Glauber dynamics of the Ising antiferromagnet in a field on the honeycomb lattice with a site on every edge

Every site of the honeycomb lattice with a site on every edge (each corner site has 3 neighbours; each edge site has 2 neighbours) has a spin + or −. A configuration's weight has a factor 1/3 per bond with equal spins and 3 per +. At rate 1 each site is redrawn given the rest. Bound the generator's least nonzero decay rate Δ, for all large periodic systems whose sides are multiples of 6 cells.

All bounds and ranges are rounded outwards (lower limits down, upper ones up). The percentage width comes from the printed bounds.

Dobrushin's bound. A one-site difference between two coupled copies heals at rate 1. It spreads to a neighbour no faster than its influence, the total variation by which it changes that neighbour's law. So Δ ≥ 1 − Σ influence. Throughout, outside neighbours are treated as independent, even if shared or adjacent, which only adds cases. A site's law, as one neighbour (the partner) changes, with one row for each value of its odds:
other neighbours | odds +:− without the partner | P(+) if the partner is +, − | influence
corner site:
++ | 1:3 | 1/10, 1/2 | 2/5
+− | 3:1 | 1/2, 9/10 | 2/5
−− | 27:1 | 9/10, 81/82 | 18/205
edge site:
+ | 1:1 | 1/4, 3/4 | 1/2
− | 9:1 | 3/4, 27/28 | 3/14
Here weighting corner and edge sites 4:3 multiplies each term by the neighbour's weight over the site's, and 1 − max((9/4)·1/2, (8/3)·2/5) is −1/8, so it fails.

Pairs. Minus the generator is a sum H of projectors hₓ = 1 − (conditional average over site x), which commute unless adjacent, so H² ≥ H + Σ{h,h′} over bonds. Also {h,h′} ≥ −c(th + h′/t) for any t > 0, with c the two sites' maximal correlation given the rest. The largest distinct values:
their odds without each other | joint weights | c²
1:3, 1:1 | [[1,3], [9,3]] | 24²/(4·12·10·6) = 1/5
1:3, 9:1 | [[3,1], [27,1]] | 24²/(4·28·30·2) = 3/35
27:1, 1:1 | [[27,81], [3,1]] | 216²/(108·4·30·82) = 9/205
27:1, 9:1 | [[243,81], [27,1]] | 1944²/(324·28·270·82) = 27/1435
So c ≤ 0.4473. Then weighting corner and edge sites 5:4 multiplies each term by the neighbour's weight over the site's, and 1 − max((12/5)·0.4473, (5/2)·0.4473) is about −0.12, so it fails.

The coefficient of h may depend on the other sites, which h leaves alone. An exact check shows {h,h′} + ah + a′h′ ≥ 0 with these a, listed by the site's odds without its partner, for partner +, −:
corner site: 1:3 → 0.318, 0.295; 3:1 → 0.33, 0.441; 27:1 → 0.074, 0.318
edge site: 1:1 → 0.477, 0.729; 9:1 → 0.225, 0.477
Over its bonds, a site's a add up to 3·0.318 = 0.954 amid +++ (corner); 0.295 + 2·0.33 = 0.955 amid ++− (corner); 2·0.441 + 0.074 = 0.956 amid +−− (corner); 3·0.318 = 0.954 amid −−− (corner); 2·0.477 = 0.954 amid ++ (edge); 0.729 + 0.225 = 0.954 amid +− (edge); 2·0.477 = 0.954 amid −− (edge). The largest possible sum is 0.956, so Δ ≥ 0.044.

Clusters. A semidefinite program shares the products in H² among the bonds and the connected sets of k sites, so that each set's Σb{h,h′} + Σah is ≥ 0 for every boundary. Then Δ ≥ 1 − Σa, summed over the sets that contain a site.
k | shapes | boundary cases | Δ ≥ (each a constant) | Δ ≥ (each a depends on the neighbours) | unknowns in the latter | seconds
2 | 1 | 6 | fails (≈ −0.095) | 0.0467 | 10 | 0.01
3 | 2 | 18 | 0.0189 | 0.0976 | 33 | 0.03
4 | 2 | 22 | 0.0659 | 0.112 | 48 | 0.08
5 | 3 | 37 | 0.0869 | 0.123 | 80 | 0.7
Without the positive products of non-neighbours, k = 5 gives 0.0758.

Upper bound. Δ ≤ ⟨H²⟩/⟨H⟩ for any test function. Take Σεₓuₓ, with u = 1, −1 on +, − and ε alternating in sign, of size 4:3 on corner and edge sites. With dₓ = hₓuₓ, the ratio is 1 + 2Σ_bonds Re(ε*ε′)⟨dd′⟩/Σ_sites |ε|²⟨d²⟩. Each average lies between its extremes over all boundary conditions of a surrounding patch:
patch | ⟨d²⟩ corner | ⟨d²⟩ edge | ⟨dd′⟩ | Δ ≤
5 sites (0.01 s) | 0.402 to 0.583 | 0.329 to 0.738 | 0.128 to 0.283 | 0.523
10 sites (0.01 s) | 0.463 to 0.559 | 0.41 to 0.66 | 0.146 to 0.218 | 0.412
14 sites (0.02 s) | 0.506 to 0.542 | 0.435 to 0.636 | 0.157 to 0.215 | 0.345
20 sites (0.4 s) | 0.511 to 0.539 | 0.456 to 0.583 | 0.163 to 0.194 | 0.289
Per cell, the last is 1 + (−144·0.163)/(32·0.539 + 27·0.583). So 0.123 ≤ Δ ≤ 0.289, a width of 57% of the upper bound.